Which occupied and virtual blocks of T1 and T2 matter: 6 electrons in 7 orbitals of the molecule [BeH][Se][BeH]

The molecule Be₂H₂Se (SMILES [BeH][Se][BeH], with its heavy atoms numbered from the left). It lies in the yz plane. Bond lengths in Å: Se–Be3 1.97. We keep 6 electrons in 7 localized RHF/def2-SVP orbitals, and freeze the other 38. Filled in the mean field: 1 = σ(Se–Be3), 2 = sp(Se), 3 = px(Se). Empty: 4 = p(Be3), 5 = σ*(Se–Be3), 6 = outer dxz(Se), 7 = outer d(Se). Outer orbitals lie beyond the valence shells.

H = Σ h_pq E_pq + ½ Σ (pq|rs)(E_pq E_rs − δ_qr E_ps), where E_pq = a_p†a_q + b_p†b_q, and a and b annihilate up and down electrons. Our bounds are for this finite model, defined by these rounded integrals, with h_pq = h_qp, (pq|rs) = (qp|rs) = (rs|pq) and all others zero. Repulsion integrals under 8 were replaced by their mean field. All energies are in millihartree.
h11 = −2612, h22 = −2187, h33 = −2116, h44 = −1369, h55 = −1607, h66 = −1531, h77 = −1556, h12 = −150, h15 = −273, h17 = −86, h24 = −141, h25 = −32, h27 = −54, h36 = 1, h45 = 24, h47 = −11, h57 = 34
(11|11) = 531, (11|22) = 364, (11|33) = 371, (11|44) = 306, (11|55) = 433, (11|66) = 394, (11|77) = 391, (22|22) = 417, (22|33) = 348, (22|44) = 236, (22|55) = 315, (22|66) = 400, (22|77) = 376, (33|33) = 383, (33|44) = 227, (33|55) = 314, (33|66) = 394, (33|77) = 399, (44|44) = 359, (44|55) = 327, (44|66) = 233, (44|77) = 231, (55|55) = 403, (55|66) = 326, (55|77) = 326, (66|66) = 449, (66|77) = 411, (77|77) = 434
(12|12) = 41, (13|13) = 47, (14|14) = 13, (15|15) = 74, (16|16) = 26, (17|17) = 30, (23|23) = 26, (24|24) = 26, (25|25) = 17, (26|26) = 61, (27|27) = 30, (35|35) = 13, (36|36) = 63, (37|37) = 84, (45|45) = 37, (57|57) = 9, (67|67) = 16
(11|12) = 10, (11|15) = 56, (11|17) = 49, (11|24) = 10, (11|25) = 20, (11|36) = −29, (22|12) = 31, (22|15) = 61, (22|17) = 14, (22|24) = 52, (22|27) = 31, (22|36) = 33, (22|47) = 12, (33|12) = 12, (33|15) = 58, (33|17) = −11, (33|24) = 34, (33|57) = −9, (44|15) = −37, (44|17) = 21, (44|24) = −31, (44|25) = 12, (55|12) = 11, (55|15) = 9, (55|17) = 34, (55|25) = 17, (55|36) = −12, (66|12) = 8, (66|15) = 71, (66|24) = 49, (77|12) = 15, (77|15) = 67, (77|17) = −8, (77|24) = 41, (77|57) = −9
(12|15) = 9, (12|25) = 11, (12|27) = 17, (12|36) = 33, (12|45) = 23, (13|16) = −18, (13|23) = 12, (13|26) = 35, (13|35) = 10, (13|37) = −47, (13|46) = 9, (14|25) = 8, (14|45) = −18, (15|24) = 29, (15|57) = 8, (16|23) = 11, (16|26) = −8, (16|37) = 14, (16|56) = 10, (16|67) = −9, (17|57) = 9, (23|26) = 27, (23|37) = −23, (23|67) = −8, (24|27) = 9, (24|36) = 11, (26|37) = −44, (26|46) = 17, (27|36) = 14, (27|47) = 8, (35|37) = −9, (36|45) = 14, (37|46) = −12

We want the energy E of the lowest singlet to within 0.1, using only some blocks of the three-index conditions. A block takes each factor from one class of the mean field's orbitals: occupied (o), {1,2,3}; virtual (v), {4,5,6,7}. The variational 2-RDM (two-electron reduced density matrix) lower bound, or bootstrap, is a semidefinite program. Its unknowns are the one- and two-body moments (expectation values), and it minimizes ⟨H⟩ under conditions that the true state meets. The moments that it finds, the minimizer, need not be those of any state. They can be taken real, and averaged over spin rotations and the changes of orbitals' signs that leave H unchanged. We start with the sum rules ⟨N⟩ = 6, ⟨E_pq N⟩ = 6⟨E_pq⟩ and ⟨S²⟩ = 0, and with ⟨O†O⟩ ≥ 0 for every O that removes two electrons (the P condition), adds two (Q) or moves one (G). At each step we try further conditions, shortlist them, and from that list keep the cheapest that meets the target, or else the cheapest that gains at least half as much as the best. A new block can be a matrix of its own, or share one with other blocks, which adds the entries between them. If it joins the last matrix that we kept, we count only the rise in cost.

For orbital 1, say, α1 = a1†a1, β1 = b1†b1, α1′ = 1 − α1, n1 = E11, m1 = 2 − n1, S1 is its spin, and z1 and d1 project on zero and double occupation. A configuration lists the number of electrons in each orbital. The upper bound comes from a trial state, here the lowest singlet eigenvector, at −8419.930. Its main configurations, with their weights rounded down, are 2220000 98.3%, 2110011 0.34%, 2200002 0.30%, 0220200 0.21%, 1121100 0.19%, 2200020 0.15%. Numbers are computed in floating point unless they are called proved. Proved bounds are rounded outwards. Unproved energies and gains can be off by 1 in their last digit, as we round them so that they add up. Working uses the printed numbers, an expectation value given without working uses the unrounded moments, and a 0 may be a small number rounded.

Step 1. P, Q and G give −8423.508, which leaves a gap of 3.578. We show a few of the moments, rounded, in units of 10⁻⁴. We mostly pick ones that differ a lot from the trial state's, or that a test below depends on.
moment | meaning | trial state | minimizer
d6 | outer dxz(Se) doubly occupied | 29 | 41
m1m3 | holes in σ(Se–Be3) times holes in px(Se) | 4 | 91
m1n5 | holes in σ(Se–Be3) times electrons in σ*(Se–Be3) | 108 | 152
m2n6 | holes in sp(Se) times electrons in outer dxz(Se) | 88 | 154
m3n4 | holes in px(Se) times electrons in p(Be3) | 4 | 77
E75² | a pair from σ*(Se–Be3) to outer d(Se) | 27 | 51
E41E52 | electrons from σ(Se–Be3) to p(Be3) and from sp(Se) to σ*(Se–Be3) | 144 | −21
Against the trial state, the minimizer changes the terms of H that move no electrons by +4.21. Among the others, it saves most on moving two electrons from σ(Se–Be3) and sp(Se) to p(Be3) and σ*(Se–Be3) (−1.19), then a pair from sp(Se) to outer dxz(Se) (−1.15), then two electrons from sp(Se) and px(Se) to outer dxz(Se) and outer d(Se) (−1.02).
With K = n4 + n5 + n6 + n7 electrons excited, ⟨K(K − 1)⟩/⟨K⟩ would be 1 for double excitations alone. It is 1.01 in the trial state and 2.02 in the minimizer, whose excitations come in larger bunches.

To find the numbered tests, we scan thousands of simple three-index inequalities at the minimizer, and pick a few that it breaks, favouring short ones with a large estimated gain.

Erdahl's T1 condition is ⟨O†O + OO†⟩ ≥ 0 for any sum O of products of three annihilators. The three-body terms cancel.
(1) This tests the amplitude for moving a pair from σ*(Se–Be3) to outer d(Se) with the T1 operators u = a1a5b5, v = a1a4b4 and w = a1a7b7, writing (u,v) for ⟨u†v + vu†⟩.
(u,u) = ⟨α1α5β5 + α1′α5′β5′⟩ = ⟨½ m1 + d5 − ½ m1n5⟩ = ½(96) + 31 − ½(152) = 3
(v,v) = ⟨α1α4β4 + α1′α4′β4′⟩ = ⟨½ m1 + d4 − ½ m1n4⟩ = ½(96) + 15 − ½(57) = 34.5
(w,w) = ⟨α1α7β7 + α1′α7′β7′⟩ = ⟨½ m1 + d7 − ½ m1n7⟩ = ½(96) + 43 − ½(73) = 54.5
(u,v) = ⟨a5†b5†b4a4⟩ = ⟨½ E54²⟩ = ½(21) = 10.5
(u,w) = ⟨a7†b7†b5a5⟩ = ⟨½ E75²⟩ = ½(51) = 25.5
(v,w) = ⟨a7†b7†b4a4⟩ = ⟨½ E74²⟩ = ½(8) = 4
For O = 3u − v − w, (O,O) = 9(3) + 34.5 + 54.5 − 6(10.5) − 6(25.5) + 2(4) = −92, which is impossible. The trial state gives 59.

T2 is like T1, but for products of a creator followed by two annihilators.
(2) This tests the amplitude for moving two electrons from sp(Se) and outer dxz(Se) to px(Se) and outer d(Se) with the T2 operators u = b6†a3a6 and v = b7†a2a6.
(u,u) = ⟨α3α6β6′ + α3′α6′β6⟩ = ⟨½ n6 − d6 + ⅔ S3·S6⟩ = ½(111) − 41 + ⅔(−11) ≈ 7.2
(v,v) = ⟨α2α6β7′ + α2′α6′β7⟩ = ⟨½ n6 − ¼ m2n6 + ¼ m2n7 − ¼ n6n7 + ⅓ S2·S6 + ⅓ S2·S7 + ⅓ S6·S7⟩ = ½(111) − ¼(154) + ¼(73) − ¼(47) + ⅓(−26) + ⅓(−7) + ⅓(5) ≈ 14.2
(u,v) = ⟨−a3†b7†b6a2⟩ = ⟨−⅓ E32E76 − ⅙ E72E36⟩ = −⅓(29) − ⅙(52) ≈ −18.3
For O = 3u + 2v, (O,O) = 9(7.2) + 4(14.2) + 12(−18.3) = −98, which is impossible. The trial state gives 43.

A condition's cost is its number of Lagrange multipliers: one for an equation or inequality, and r(r + 1)/2 for each spin block with r rows, which makes 3724 for P, Q and G. Its least eigenvalue is that of its matrix at the current minimizer, in the moments' units, with a row for each distinct product of operators. Its gain is the rise in the bound when we add it and solve again.
condition | cost | least eigenvalue | gain
T1 on ooo | 37 | 9845 | 0.000
T1 on oov | 744 | −15 | 0.529
T1 on ovv | 1347 | −15 | 0.727
T1 on vvv | 220 | 9852 | 0.000
T2 on o†oo | 423 | −9.4 | 0.043
T2 on o†ov | 3294 | −14 | 0.868
T2 on o†vv | 1347 | 9842 | 0.000
T2 on v†oo | 744 | 9837 | 0.000
T2 on v†ov | 5832 | −15 | 1.396
T2 on v†vv | 2380 | −11 | 0.105
We keep T1 on ovv, and the gap falls to 2.851.

Step 2.
moment | meaning | trial state | minimizer
d6 | outer dxz(Se) doubly occupied | 29 | 39
n4 | electrons in p(Be3) | 50 | 96
m1m3 | holes in σ(Se–Be3) times holes in px(Se) | 4 | 89
m3n7 | holes in px(Se) times electrons in outer d(Se) | 165 | 198
E62² | a pair from sp(Se) to outer dxz(Se) | −683 | −862
⟨K(K − 1)⟩/⟨K⟩ is 1.97, against 1.01 in the trial state.

(3) This tests the amplitude for moving two electrons from sp(Se) and outer dxz(Se) to px(Se) and outer d(Se) with the T1 operators u = b2a3a6, v = a3b3a7 and w = a1b1a7.
(u,u) = ⟨β2α3α6 + β2′α3′α6′⟩ = ⟨½ n6 + ¼ m2m3 − ¼ m2n6 − ¼ m3n6 − ⅓ S2·S3 − ⅓ S2·S6 + ⅓ S3·S6⟩ = ½(107) + ¼(112) − ¼(149) − ¼(127) − ⅓(10) − ⅓(−23) + ⅓(−9) ≈ 13.8
(v,v) = ⟨α3β3α7 + α3′β3′α7′⟩ = ⟨½ n7 + z3 − ½ m3n7⟩ = ½(125) + 58 − ½(198) = 21.5
(w,w) = ⟨α1β1α7 + α1′β1′α7′⟩ = ⟨½ n7 + z1 − ½ m1n7⟩ = ½(125) + 35 − ½(62) = 66.5
(u,v) = ⟨−a7†b3†b2a6⟩ = ⟨−⅓ E32E76 − ⅙ E72E36⟩ = −⅓(26) − ⅙(51) ≈ −17.2
(u,w) = 0
(v,w) = ⟨a3†b3†b1a1⟩ = ⟨½ E31²⟩ = ½(48) = 24
For O = 3u + 3v − w, (O,O) = 9(13.8) + 9(21.5) + 66.5 + 18(−17.2) − 6(0) − 6(24) ≈ −69, which is impossible. The trial state gives 65.

(4) This tests the amplitude for moving two electrons from sp(Se) and outer dxz(Se) to px(Se) and outer d(Se) with the T2 operators u = b6†a3a6, v = b7†a2a6 and w = b7†a1a6.
(u,u) = ⟨α3α6β6′ + α3′α6′β6⟩ = ⟨½ n6 − d6 + ⅔ S3·S6⟩ = ½(107) − 39 + ⅔(−9) = 8.5
(v,v) = ⟨α2α6β7′ + α2′α6′β7⟩ = ⟨½ n6 − ¼ m2n6 + ¼ m2n7 − ¼ n6n7 + ⅓ S2·S6 + ⅓ S2·S7 + ⅓ S6·S7⟩ = ½(107) − ¼(149) + ¼(71) − ¼(44) + ⅓(−23) + ⅓(−5) + ⅓(5) ≈ 15.3
(w,w) = ⟨α1α6β7′ + α1′α6′β7⟩ = ⟨½ n6 − ¼ m1n6 + ¼ m1n7 − ¼ n6n7 + ⅓ S1·S6 + ⅓ S1·S7 + ⅓ S6·S7⟩ = ½(107) − ¼(75) + ¼(62) − ¼(44) + ⅓(2) + ⅓(−1) + ⅓(5) ≈ 41
(u,v) = ⟨−a3†b7†b6a2⟩ = ⟨−⅓ E32E76 − ⅙ E72E36⟩ = −⅓(26) − ⅙(51) ≈ −17.2
(u,w) = ⟨−a3†b7†b6a1⟩ = ⟨−⅓ E31E76 − ⅙ E71E36⟩ = −⅓(−13) − ⅙(−9) ≈ 5.8
(v,w) = ⟨a2†a1α6 − a2†a1β7⟩ = ⟨⅙ E21n6 − ⅓ E21n7 − ⅙ E61E26 − ⅙ E71E27⟩ = ⅙(28) − ⅓(0) − ⅙(−31) − ⅙(−2) ≈ 10.2
For O = 4u + 3v − w, (O,O) = 16(8.5) + 9(15.3) + 41 + 24(−17.2) − 8(5.8) − 6(10.2) ≈ −206, which is impossible. The trial state gives 57.

From here on we list a block on its own only if its least eigenvalue is negative, and among the six lowest for single blocks. We try only a few shared matrices: up to five that add a block to the last matrix that we kept and, from step 3, up to two that pair new blocks of the other type, T1 or T2. Where there are more to choose from, we compare their least eigenvalues, and favour low ones. We solve with 12 conditions, and list 7.
condition | cost | least eigenvalue | gain
T1 on oov | 744 | −9.4 | 0.292
T2 on o†ov | 3294 | −9.5 | 0.353
T2 on v†ov | 5832 | −12 | 0.775
T2 on v†vv | 2380 | −3.1 | 0.012
T1 on ovv and ooo in one matrix | 439 | −6.6 | 0.240
T1 on ovv and oov in one matrix | 2688 | −13 | 0.850
T1 on ovv and vvv in one matrix | 1252 | −2.6 | 0.090
We keep T1 on ovv and oov in one matrix, and the gap falls to 2.001.

Step 3.
moment | meaning | trial state | minimizer
d6 | outer dxz(Se) doubly occupied | 29 | 37
m1m3 | holes in σ(Se–Be3) times holes in px(Se) | 4 | 66
m3n4 | holes in px(Se) times electrons in p(Be3) | 4 | 71
E62² | a pair from sp(Se) to outer dxz(Se) | −683 | −816
E61E26 | electrons from σ(Se–Be3) to outer dxz(Se) and from outer dxz(Se) to sp(Se) | −24 | −30
⟨K(K − 1)⟩/⟨K⟩ is 1.83, against 1.01 in the trial state.

(5) This tests the amplitude for moving two electrons from px(Se) and p(Be3) to sp(Se) and outer dxz(Se) with the T2 operators u = b6†a2a6, v = b6†a1a6 and w = b6†a3a4.
(u,u) = ⟨α2α6β6′ + α2′α6′β6⟩ = ⟨½ n6 − d6 + ⅔ S2·S6⟩ = ½(104) − 37 + ⅔(−24) = −1, which is already impossible
(v,v) = ⟨α1α6β6′ + α1′α6′β6⟩ = ⟨½ n6 − d6 + ⅔ S1·S6⟩ = ½(104) − 37 + ⅔(0) = 15
(w,w) = ⟨α3α4β6′ + α3′α4′β6⟩ = ⟨½ n4 − ¼ m3n4 + ¼ m3n6 − ¼ n4n6 + ⅓ S3·S4 + ⅓ S3·S6 + ⅓ S4·S6⟩ = ½(80) − ¼(71) + ¼(126) − ¼(47) + ⅓(−7) + ⅓(−7) + ⅓(4) ≈ 39
(u,v) = ⟨a2†a1α6 − a2†a1β6⟩ = ⟨−⅙ E21n6 − ⅓ E61E26⟩ = −⅙(30) − ⅓(−30) = 5
(u,w) = ⟨a2†a6†a4a3⟩ = ⟨⅙ E23E64 − ⅙ E63E24⟩ = ⅙(−8) − ⅙(39) ≈ −7.8
(v,w) = ⟨a1†a6†a4a3⟩ = ⟨⅙ E13E64 − ⅙ E63E14⟩ = ⅙(−8) − ⅙(−2) = −1
For O = 5u − v + w, (O,O) = 25(−1) + 15 + 39 − 10(5) + 10(−7.8) − 2(−1) = −97, which is impossible. The trial state gives 49.

We solve with 12 conditions, and list 7.
condition | cost | least eigenvalue | gain
T2 on o†ov | 3294 | −4.5 | 0.170
T2 on v†ov | 5832 | −6.8 | 0.366
T2 on v†vv | 2380 | −1.1 | 0.002
T1 on ovv, oov and ooo in one matrix | 739 | −7.8 | 0.253
T1 on ovv, oov and vvv in one matrix | 2020 | −17 | 0.741
T2 on o†vv and v†ov in one matrix | 12651 | −20 | 1.071
T2 on v†ov and v†vv in one matrix | 15508 | −8.1 | 0.433
We keep T1 on ovv, oov and vvv in one matrix, and the gap falls to 1.260.

Step 4.
moment | meaning | trial state | minimizer
z1 | σ(Se–Be3) empty | 25 | 31
m1m3 | holes in σ(Se–Be3) times holes in px(Se) | 4 | 49
m3n5 | holes in px(Se) times electrons in σ*(Se–Be3) | 8 | 61
S1·S2 | spin correlation of σ(Se–Be3) and sp(Se) | −8 | −10
E73² | a pair from px(Se) to outer d(Se) | −1106 | −1202
Against the trial state, the minimizer changes the terms of H that move no electrons by +1.85. Among the others, it saves most on moving a pair from px(Se) to outer d(Se) (−0.81), then two electrons from σ(Se–Be3) and sp(Se) to p(Be3) and σ*(Se–Be3) (−0.38), then a pair from sp(Se) to outer dxz(Se) (−0.37).
⟨K(K − 1)⟩/⟨K⟩ is 1.59, against 1.01 in the trial state.

(6) This tests the amplitude for moving an electron from σ(Se–Be3) to sp(Se) with the T2 operators u = b1†a1a2, v = b5†a2a5 and w = b6†a1a6.
(u,u) = ⟨α1β1′α2 + α1′β1α2′⟩ = ⟨½ m1 − z1 + ⅔ S1·S2⟩ = ½(82) − 31 + ⅔(−10) ≈ 3.3
(v,v) = ⟨α2α5β5′ + α2′α5′β5⟩ = ⟨½ n5 − d5 + ⅔ S2·S5⟩ = ½(84) − 29 + ⅔(7) ≈ 17.7
(w,w) = ⟨α1α6β6′ + α1′α6′β6⟩ = ⟨½ n6 − d6 + ⅔ S1·S6⟩ = ½(99) − 34 + ⅔(0) = 15.5
(u,v) = ⟨a1†b5†b1a5⟩ = ⟨−⅔ S1·S5⟩ = −⅔(−14) ≈ 9.3
(u,w) = ⟨−a2†b6†b1a6⟩ = ⟨−⅙ E21n6 − ⅓ E61E26⟩ = −⅙(24) − ⅓(−25) ≈ 4.3
(v,w) = 0
For O = 4u − 2v − w, (O,O) = 16(3.3) + 4(17.7) + 15.5 − 16(9.3) − 8(4.3) + 4(0) ≈ −44, which is impossible. The trial state gives 16.5.

We solve with 10 conditions, and list 5.
condition | cost | least eigenvalue | gain
T2 on o†ov | 3294 | −2.7 | 0.091
T2 on v†ov | 5832 | −5.3 | 0.211
T1 on ovv, oov, vvv and ooo in one matrix | 903 | −3.4 | 0.126
T2 on o†vv and v†ov in one matrix | 12651 | −7.5 | 0.485
T2 on o†ov and v†ov in one matrix | 17766 | −6.2 | 0.362
We keep T2 on o†vv and v†ov in one matrix, and the gap falls to 0.775.

Step 5. The unit is now 10⁻⁵.
moment | meaning | trial state | minimizer
z1 | σ(Se–Be3) empty | 253 | 294
m1m3 | holes in σ(Se–Be3) times holes in px(Se) | 38 | 223
m3n4 | holes in px(Se) times electrons in p(Be3) | 42 | 233
E71² | a pair from σ(Se–Be3) to outer d(Se) | −2434 | −3274
E21E54 | electrons from σ(Se–Be3) to sp(Se) and from p(Be3) to σ*(Se–Be3) | −551 | −620
⟨K(K − 1)⟩/⟨K⟩ is 1.27, against 1.01 in the trial state.

(7) This tests the amplitude for moving two electrons from σ(Se–Be3) and p(Be3) to sp(Se) and σ*(Se–Be3) with the T2 operators u = b1†a1a5, v = b2†a1a4 and w = b1†a2a5.
(u,u) = ⟨α1β1′α5 + α1′β1α5′⟩ = ⟨½ m1 − z1 + ⅔ S1·S5⟩ = 17
(v,v) = ⟨α1β2′α4 + α1′β2α4′⟩ = ⟨½ m1 − ¼ m1m2 − ¼ m1n4 + ¼ m2n4 + ⅓ S1·S2 + ⅓ S1·S4 + ⅓ S2·S4⟩ = 366
(w,w) = ⟨β1′α2α5 + β1α2′α5′⟩ = ⟨½ m2 − ¼ m1m2 + ¼ m1n5 − ¼ m2n5 + ⅓ S1·S2 + ⅓ S1·S5 + ⅓ S2·S5⟩ = 686
(u,v) = ⟨−a5†b2†b1a4⟩ = ⟨−⅓ E21E54 − ⅙ E51E24⟩ = 86
(u,w) = ⟨−a2†a1 + a2†a1β1′ + a2†a1α5⟩ = ⟨−½ E21 + ½ E21m1 + ⅙ E21n5 − ⅙ E51E25⟩ = −72
(v,w) = 0
For O = 9u − 2v + w, (O,O) = 81(17) + 4(366) + 686 − 36(86) + 18(−72) − 4(0) = −865, which is impossible. The trial state gives 1494.

We solve with 9 conditions, and list 5.
condition | cost | least eigenvalue | gain
T2 on o†ov | 3294 | −18 | 0.035
T2 on o†vv, v†ov and o†oo in one matrix | 4905 | −30 | 0.228
T2 on o†vv, v†ov and o†ov in one matrix | 16038 | −30 | 0.256
T2 on o†vv, v†ov and v†oo in one matrix | 6720 | −8.8 | 0.045
T2 on o†vv, v†ov and v†vv in one matrix | 13180 | −13 | 0.065
We keep T2 on o†vv, v†ov and o†oo in one matrix, and the gap falls to 0.547.

Step 6. The unit is now 10⁻⁴.
moment | meaning | trial state | minimizer
n4 | electrons in p(Be3) | 50 | 61
m3n4 | holes in px(Se) times electrons in p(Be3) | 4 | 17
m3n5 | holes in px(Se) times electrons in σ*(Se–Be3) | 8 | 21
E51 | an electron from σ(Se–Be3) to σ*(Se–Be3) | −57 | −53
E73² | a pair from px(Se) to outer d(Se) | −1106 | −1132

We solve with 7 conditions, and list 3.
condition | cost | least eigenvalue | gain
T2 on o†vv, v†ov, o†oo and o†ov in one matrix | 18306 | −2.2 | 0.277
T2 on o†vv, v†ov, o†oo and v†oo in one matrix | 7800 | −0.67 | 0.054
T2 on o†vv, v†ov, o†oo and v†vv in one matrix | 15124 | −1.1 | 0.096
We keep T2 on o†vv, v†ov, o†oo and o†ov in one matrix, and the gap falls to 0.270.

Step 7.
moment | meaning | trial state | minimizer
m2 | holes in sp(Se) | 120 | 125
n4 | electrons in p(Be3) | 50 | 56
m3n5 | holes in px(Se) times electrons in σ*(Se–Be3) | 8 | 13
E51 | an electron from σ(Se–Be3) to σ*(Se–Be3) | −57 | −58
E51E42 | electrons from σ(Se–Be3) to σ*(Se–Be3) and from sp(Se) to p(Be3) | −832 | −846
Against the trial state, the minimizer changes the terms of H that move no electrons by +0.713. Among the others, it saves most on moving two electrons from σ(Se–Be3) and sp(Se) to p(Be3) and σ*(Se–Be3) (−0.093), then an electron from σ(Se–Be3) to σ*(Se–Be3) (−0.085), then an electron from sp(Se) to p(Be3) (−0.067).

We solve with 5 conditions, and list 2.
condition | cost | least eigenvalue | gain
T2 on o†vv, v†ov, o†oo, o†ov and v†oo in one matrix | 10824 | −0.40 | 0.055
T2 on o†vv, v†ov, o†oo, o†ov and v†vv in one matrix | 20596 | −0.93 | 0.114
We keep T2 on o†vv, v†ov, o†oo, o†ov and v†vv in one matrix, and the gap falls to 0.156.

We stop here, at our limit of seven steps.

T2′ extends T2 by letting each of its two squares add its own single annihilators, on any of the same orbitals, to O.
These seven additions cost 62513, and fall short of the target. Leaving out each matrix in turn would lose 0.002 and 1.104. For comparison, P, Q and G would leave 1.134 with all of T1 at a cost of 6958, or 0.040 with all of T2′ at a cost of 74781.

For the conditions that we kept, the Lagrange multipliers write H as a constant plus terms with nonnegative expectation values (a sum-of-squares certificate, too long to print). Rounding them and the trial state, checking in exact arithmetic and rounding the result outwards proves −8420.086 ≤ E ≤ −8419.929.
Evaluating the certificate in the trial state shows where the remaining gap is, rounded so as to add up: 0.006 in P, 0.003 in Q, 0.033 in G, 0.005 in T1 on ovv, oov and vvv in one matrix and 0.109 in T2 on o†vv, v†ov, o†oo, o†ov and v†vv in one matrix.